15 + 6 unequal charges on the sphere S² with the Gaussian core exp(−3r²)

21 classical particles lie on the unit sphere in ℝ³: 15 of kind A with charge q = 1 and 6 of kind B with charge q = 6. A pair at chord distance r has the energy qq′ times exp(−3r²). Enclose the lowest total energy E₀.

Bounds are rounded outwards (lower ones down, upper ones up). Unless stated otherwise, gaps come from the printed bounds, and shares of the gap are rounded so that they add up.

With t = x·y = 1 − r²/2, two unit charges have f(t) = exp(6t − 6). The zonal polynomials of S² are P₁ = t, P₂ = (3t² − 1)/2, P₃ = (5t³ − 3t)/2, P₄ = (35t⁴ − 30t² + 3)/8, … By the addition theorem, Σ_ij z_i z_j P_k(t_ij) ≥ 0 for any weights z.

First take z = q. Then any h = Σ c_k P_k ≤ f with c₁, c₂, … ≥ 0 gives E₀ ≥ [2601c₀ − 231h(1)]/2, as Σq = 51 and Σq² = 231. That is the Delsarte–Yudin problem for M = 867/77 ≈ 11.26 equal particles. If their low multipoles vanished, a particle's partners would have Σ t^j = M⟨t^j⟩ − 1, with the uniform average ⟨t^j⟩, that is −1, 2.7532, −1, 1.2519, −1, … The best h of degree m touches f at the nodes t of their Gauss or Radau rule, with weights w, and proves 115.5 Σ w f. The table uses the unrounded t and w.
m | t (w) | f(t) | lower bound
1 | −0.097 (10.26) | 0.001381 | 1.6
2 | −1 (2.47), 0.189 (7.79) | 6.144×10⁻⁶, 0.007720 | 6.9
3 | −0.648 (4.73), 0.373 (5.53) | 5.075×10⁻⁵, 0.02318 | 14.8
4 | −1 (0.87), −0.476 (4.55), 0.420 (4.84) | 6.144×10⁻⁶, 0.0001423, 0.03080 | 17.30

A single h touches f at the same t for all pairs, whatever their charges. Instead give pairs of the kinds a and b their own h_ab = c_ab + Σ G_k[a, b] P_k ≤ f. If the matrices G_k are positive semidefinite, each multipole term T_k = ½ Σ_ij q_i q_j G_k[a_i, a_j] P_k(t_ij) is nonnegative, and E is a constant plus Σ_pairs qq′(f − h_ab) + Σ T_k. A certificate of degree 4, checked in interval arithmetic, is
h_AA = 0.0581 + 0.1834 P₁ + 0.2006 P₂ + 0.1652 P₃ + 0.0899 P₄
h_AB = 0.0472 + 0.1166 P₁ + 0.1188 P₂ + 0.0763 P₃ + 0.0269 P₄
h_BB = 0.03173 + 0.0742 P₁ + 0.0704 P₂ + 0.0364 P₃ + 0.0081 P₄
The G_k pass an exact positivity test, with determinants 1.3×10⁻⁵, 8.8×10⁻⁶, 0.00019, 4.6×10⁻⁶. The constant is qq′c_ab for each pair, less ½q² Σ_k G_k[a, a] for each particle:
E₀ ≥ 105 × 0.0581 + 540 × 0.0472 + 540 × 0.03173 − 7.5 × 0.6391 − 108 × 0.1891 = 23.50665.

Semidefinite programs give the best certificates. The middle columns are the dual optimum's nearest shell with at least 0.05 partners, as t (partners), and are uncertified.
degree | A around A | A around B | B around B | lower bound | seconds
1 | 0.024 (14) | −0.062 (15) | −0.148 (5) | 1.7 | 0.07
2 | 0.362 (11.51) | 0.238 (10.6) | 0.116 (4.05) | 8.0 | 0.1
4 | 0.718 (7.31) | 0.471 (5.2) | 0.315 (3.1) | 23.55 | 0.2
6 | 0.803 (5.18) | 0.495 (4.33) | 0.331 (3.18) | 26.197 | 0.3
8 | 0.85 (3.88) | 0.479 (3.39) | 0.352 (3.39) | 26.765 | 0.4
13 | 1 (0.12) | 0.487 (3.19) | 0.351 (3.42) | 26.786 | 0.8
22 | 1 (0.05) | 0.489 (3.16) | 0.351 (3.42) | 26.786 | 1.2

The best of 800 numerical descents (point group Cs) has its nearest pairs in these ranges (up to four in a row).
pairs | t (partners) | energy of all such pairs
A around A | 0.93 to 0.26 (9.73), 0.16 to 0.13 (0.67), 0.02 to −0.16 (1.87), −0.27 to −0.41 (1.2) | 13.3779
A around B | 0.58 to 0.46 (2.83), 0.27 (0.33), 0.18 (0.33), 0.11 (0.33) | 6.4225
B around B | 0.38 to 0.31 (3.33), −0.62 to −0.64 (1.67) | 7.3427
So 26.786 ≤ E₀ ≤ 27.144. Relative to the upper bound, the gap is 36% with a single h of degree 4, and with matrices 94% at degree 1, 71% at 2, 13% at 4, 3.5% at 6, 1.4% at 8, 1.3% at 13 and 1.3% at 22.

From unrounded values, the last gap comes from f − h on AB pairs (27%), T₇ (17%), T₃ (15%), f − h on BB pairs (13%) and other terms, each no larger (28% in all). In the degree-22 certificate, the top eigenvectors of G₁, G₂, …, times the charges, weight a B 3.71, 3.42, 2.71, 1.69, 0.39, −0.92, −2.01, −0.63 times as much as an A, against the charge ratio 6.